The monomer–dimer gas on the bisected hexagonal lattice with two types of bond

The infinite bisected hexagonal lattice has sites A to F in each cell (r₁,r₂). With a bare letter meaning cell 0, the bonds of type 1 are the translates of A–B, A–C, A–E, A–E(0,−1), A–E(1,−1), A–F(0,−1), B–D(−1,0), C–D, D–E, D–E(1,0), D–E(1,−1) and D–F; those of type 2 are the translates of B–E, B–E(0,−1), C–E, C–E(1,−1), E–F and E–F(−1,0). Dimers cover bonds, no two sharing a site, with activity z on type 1 and 2z on type 2, where z = 1. Bound the pressure p = lim (ln Z)/N per site.

Bounds are rounded outwards (lower ones down, upper ones up), and the gaps between them come from the printed numbers.

By Heilmann–Lieb the matching polynomial's roots are real, with squares x ≤ 4×17 = 68, as a path continues along bonds of total weight at most 17. So p is the mean of g(x) = ½ ln(1 + x), whose derivatives alternate in sign. By Godsil, ⟨xᵏ⟩ counts closed walks of length 2k on the tree of self-avoiding paths, each outward step weighted by its activity over z.

From A or D, the paths of 1, 2, … steps weigh 6, 66, 402, 2940, and the closed walks of 2, 4, … steps 6, 6² + 3×5 + 3×17 = 102, 6³ + 2×6×66 + 3×5² + 3×17² + 402 = 2352, then 59592 and 1580196.
From B, C or F, the paths of 1, 2, … steps weigh 6, 74, 386, 3254, and the closed walks of 2, 4, … steps 6, 6² + 2×5 + 2×2×16 = 110, 6³ + 2×6×74 + 2×5² + 2×2×16² + 386 = 2564, then 64762 and 1708944.
From E, the paths of 1, 2, … steps weigh 18, 78, 750, 4110, and the closed walks of 2, 4, … steps 18, 18² + 6×5 + 6×2×4 = 402, 18³ + 2×18×78 + 6×5² + 6×2×4² + 750 = 9732, then 248610 and 6599304.
With twelve rings of 3 bonds per cell, of total weight 24, the mean first departs from that on the tree of all non-reversing paths at k = 3: 3712 − 6×24/6 = 3688.

For k = 0, 1, …, the moments mₖ = ⟨xᵏ⟩ begin 1, 8, 156, 3688, 93680, 2481088, 67643108, 1884143528. The means of (68 − x)xᵏ begin 60, 388, 6920, 157104, 3889152, 101070876.

A Gauss, Radau or Lobatto rule replaces the spectrum by a few weighted nodes with the same moments up to order K, fixing none, one or both ends of x's range as nodes. The others are the roots of a polynomial that is orthogonal under the weight which vanishes at those ends. The rule integrates a Hermite interpolant of g, whose remainder has one sign, so rules with a node at 0 give lower bounds and the others upper bounds.
K = 1: Lobatto gives (15/17) g(0) + (2/17) g(68), so p ≥ 0.249.
   Gauss gives g(8), so p ≤ 1.099.
K = 2: Radau gives (23/39) g(0) + (16/39) g(39/2), so p ≥ 0.619.
   Radau gives (900/923) g(97/15) + (23/923) g(68) ≈ 0.980 + 0.053, so p ≤ 1.033.
K = 3: Lobatto gives (973/1730) g(0) + 0.4337 g(1730/97) + (19/4866) g(68) ≈ 0 + 0.6366 + 0.0083, so p ≥ 0.644.
   Gauss, from the roots of 23x² − 610x + 1292, gives 0.74045 g(2.321) + 0.25955 g(24.20) ≈ 0.4444 + 0.4188, so p ≤ 0.864.
K = 4: Radau, from the roots of 323x² − 10882x + 63296, gives 0.4207 g(0) + 0.3835 g(7.475) + 0.1958 g(26.22) ≈ 0 + 0.410 + 0.323, so p ≥ 0.733.
   Radau, from the roots of 2363x² − 60190x + 116696, gives 0.7241 g(2.114) + 0.27536 g(23.358) + 0.0005473 g(68) ≈ 0.4113 + 0.4396 + 0.0012, so p ≤ 0.853.
K = 5: Lobatto, from the roots of 102109x² − 3295557x + 17431758, gives 0.3997 g(0) + 0.38943 g(6.666) + 0.21074 g(25.61) + 0.00010664 g(68) ≈ 0 + 0.3966 + 0.3457 + 0.0002, so p ≥ 0.742.
   Gauss, from the roots of 6657x³ − 292820x² + 3122404x − 3850328, gives 0.63961 g(1.4148) + 0.2235 g(14.63) + 0.13690 g(27.941) ≈ 0.2819 + 0.3072 + 0.2304, so p ≤ 0.820.

Gaps are relative to the last row's midpoint, p ≈ 0.792.
K | p ≥ | p ≤ | gap/p
6 | 0.776 | 0.817 | 5.2%
7 | 0.778 | 0.805 | 3.4%
8 | 0.786 | 0.804 | 2.3%
9 | 0.7868 | 0.7966 | 1.2%
These rules and 9 exact moments took 0.9 s. The Mayer series begins 4 − 39 + 1844/3 − 11710 ≈ −11130, with growing terms. Over a range of z, K = 8 gives:
z | p ≥ | p ≤
1/4 | 0.40803 | 0.40875
1/2 | 0.5812 | 0.5857
1 | 0.786 | 0.804
2 | 1.015 | 1.061
4 | 1.260 | 1.351
10 | 1.597 | 1.769

The covered share of the sites is ρ = ⟨zx/(1 + zx)⟩. Its derivatives in x alternate too, and the rules without the top node are Padé approximants. These are the first few.
ρ ≤ 8z/(1 + 8z) ≤ 0.8889
ρ ≥ 16z/(2 + 39z) ≥ 0.3902
ρ ≤ (184z + 1292z²)/(23 + 610z + 1292z²) ≤ 0.7668
ρ ≥ (2584z + 36668z²)/(323 + 10882z + 63296z²) ≥ 0.5268
ρ ≤ (53256z + 1304068z² + 3850328z³)/(6657 + 292820z + 3122404z² + 3850328z³) ≤ 0.7162
K = 9 gives 0.632 ≤ ρ ≤ 0.669. The Bethe approximation, which ignores rings, gives p ≈ 0.7938, and that is not excluded by the bounds.